The Neumann gap of a polyomino of 23 squares

· · A · · · ·
· B C D E F ·
· G H I J K L
· M N O P Q R
S T U · · · ·
V W · · · · ·

With ∂ψ/∂n = 0 on the boundary of these 23 unit squares, the continuum −∇² has λ₁ = 0. Bound λ₂. Refine the bounds with high-order elements.

Bounds are rounded outwards (lower ones down, upper ones up). Widths come from the printed bounds.

Let m be the mean of ψ on a square. Over adjacent pairs, Σ(m − m′)² ≤ ∫|∇ψ|², and the variance within the squares is at most ∫|∇ψ|²/π². Adding the variances between and within them gives 1/λ₂ ≤ 1/a + 1/π², where a is the gap of the squares' graph Laplacian.

Dropping BG, DI, EJ, FK, MN, NO, OP, PQ, QR, TU and VW leaves a tree. Join every pair of squares by its path. By Cauchy–Schwarz, 23/a is at most the largest total length of the paths through one link.

link | smaller side | sizes | each side's summed distances to it | total length
HI | IJKLOPQR | 8, 15 | 16, 36 | 8×15 + 15×16 + 8×36 = 648
GH | GMSTVW | 6, 17 | 13, 41 | 6×17 + 17×13 + 6×41 = 569
IJ | JKLPQR | 6, 17 | 9, 52 | 6×17 + 17×9 + 6×52 = 567
GM | MSTVW | 5, 18 | 8, 58 | 5×18 + 18×8 + 5×58 = 524
CH | ABCDEF | 6, 17 | 8, 46 | 6×17 + 17×8 + 6×46 = 514
MT | STVW | 4, 19 | 4, 76 | 4×19 + 19×4 + 4×76 = 456
JK | KLQR | 4, 19 | 4, 70 | 4×19 + 19×4 + 4×70 = 432
CD | DEF | 3, 20 | 3, 65 | 3×20 + 20×3 + 3×65 = 315
ST | SV | 2, 21 | 1, 96 | 2×21 + 21×1 + 2×96 = 255
KL | LR | 2, 21 | 1, 90 | 2×21 + 21×1 + 2×90 = 243
DE | EF | 2, 21 | 1, 85 | 2×21 + 21×1 + 2×85 = 233
HN | NU | 2, 21 | 1, 57 | 2×21 + 21×1 + 2×57 = 177
SV | V | 1, 22 | 0, 117 | 22 + 117 = 139
LR | R | 1, 22 | 0, 111 | 22 + 111 = 133
EF | F | 1, 22 | 0, 106 | 22 + 106 = 128
TW | W | 1, 22 | 0, 98 | 22 + 98 = 120
KQ | Q | 1, 22 | 0, 92 | 22 + 92 = 114
NU | U | 1, 22 | 0, 78 | 22 + 78 = 100
JP | P | 1, 22 | 0, 77 | 22 + 77 = 99
AC | A | 1, 22 | 0, 70 | 22 + 70 = 92
BC | B | 1, 22 | 0, 70 | 22 + 70 = 92
IO | O | 1, 22 | 0, 66 | 22 + 66 = 88

So a ≥ 23/648 and λ₂ ≥ 0.0353. The full Laplacian has the diagonal (1, 2, 4, 3, 3, 2, 3, 4, 4, 4, 4, 2, 3, 4, 3, 3, 3, 2, 2, 4, 2, 2, 2). With 0.153 taken off it, the pivots are 0.847, 1.85, 2.12, 2.38, 2.43, 1.43, 2.13, 2.45, 2.61, 2.66, 2.43, 1.43, 2.12, 2.35, 1.38, 0.719, −1.44, 4.02, 1.85, 2.84, 1.16, 1.16, 0.0052. Only Q's is negative, so a > 0.153 and λ₂ ≥ 0.150. From above, try a bilinear ψ with these corner values:

  ·   ·  −1   0   ·   ·   ·   ·
  ·   3   1  −2  −8 −13 −15   ·
  ·   4   3  −2  −7 −13 −16 −18
  ·   8   7   1  −6 −13 −17 −18
 22  17  12   6  −6 −13 −17 −19
 22  21  17  13   ·   ·   ·   ·
 23  22  22   ·   ·   ·   ·   ·

Summed from A to W, ∫|∇ψ|² = (22 + 28 + 106 + 184 + 184 + 40 + 102 + 256 + 244 + 256 + 76 + 16 + 364 + 366 + 604 + 294 + 96 + 16 + 94 + 244 + 370 + 12 + 94)/6 = 678, ∫ψ² = (16 + 286 + 52 + 904 + 3874 + 7330 + 1140 + 310 + 562 + 3550 + 7870 + 10720 + 4534 + 1704 + 352 + 3396 + 8148 + 11350 + 15172 + 10222 + 5368 + 17430 + 15172)/36 = 21577/6 and ∫ψ = 5/4. Without its mean, ψ gives λ₂ ≤ 0.189. On triangles of diameter h, Crouzeix–Raviart elements with Liu's correction, and conforming linear ones, give these lower and upper bounds:

h | edges | lower | upper | width/upper | time
1 | 151 | 0.162 | 0.189 | 14% | 10 ms
1/2 | 578 | 0.1697 | 0.1793 | 5.4% | 20 ms
1/4 | 2260 | 0.1724 | 0.1762 | 2.2% | 50 ms
1/8 | 8936 | 0.1735 | 0.1750 | 0.86% | 0.4 s (also bounding λ₃ to λ₆)

The finest mesh also proves λ₃ ≥ ρ = 0.38. For a normalized trial state u of energy Λ < ρ and a field σ with div σ = −Λu and σ·n = 0 on the walls, let η² = ∫|σ − ∇u|². Lehmann–Goerisch gives 1/λ₂ ≤ 1/Λ + ρη²/(Λ²(ρ − Λ)).

degree | triangles | η² | lower | upper Λ | width/upper | time
2 | 92 | 0.0027 | 0.1712 | 0.1761 | 2.8% | 20 ms
3 | 236, graded | 3.7×10⁻⁵ | 0.174172 | 0.174241 | 0.040% | 30 ms
4 | 380, graded | 1.01×10⁻⁶ | 0.1742129 | 0.17421485 | 0.0011% | 60 ms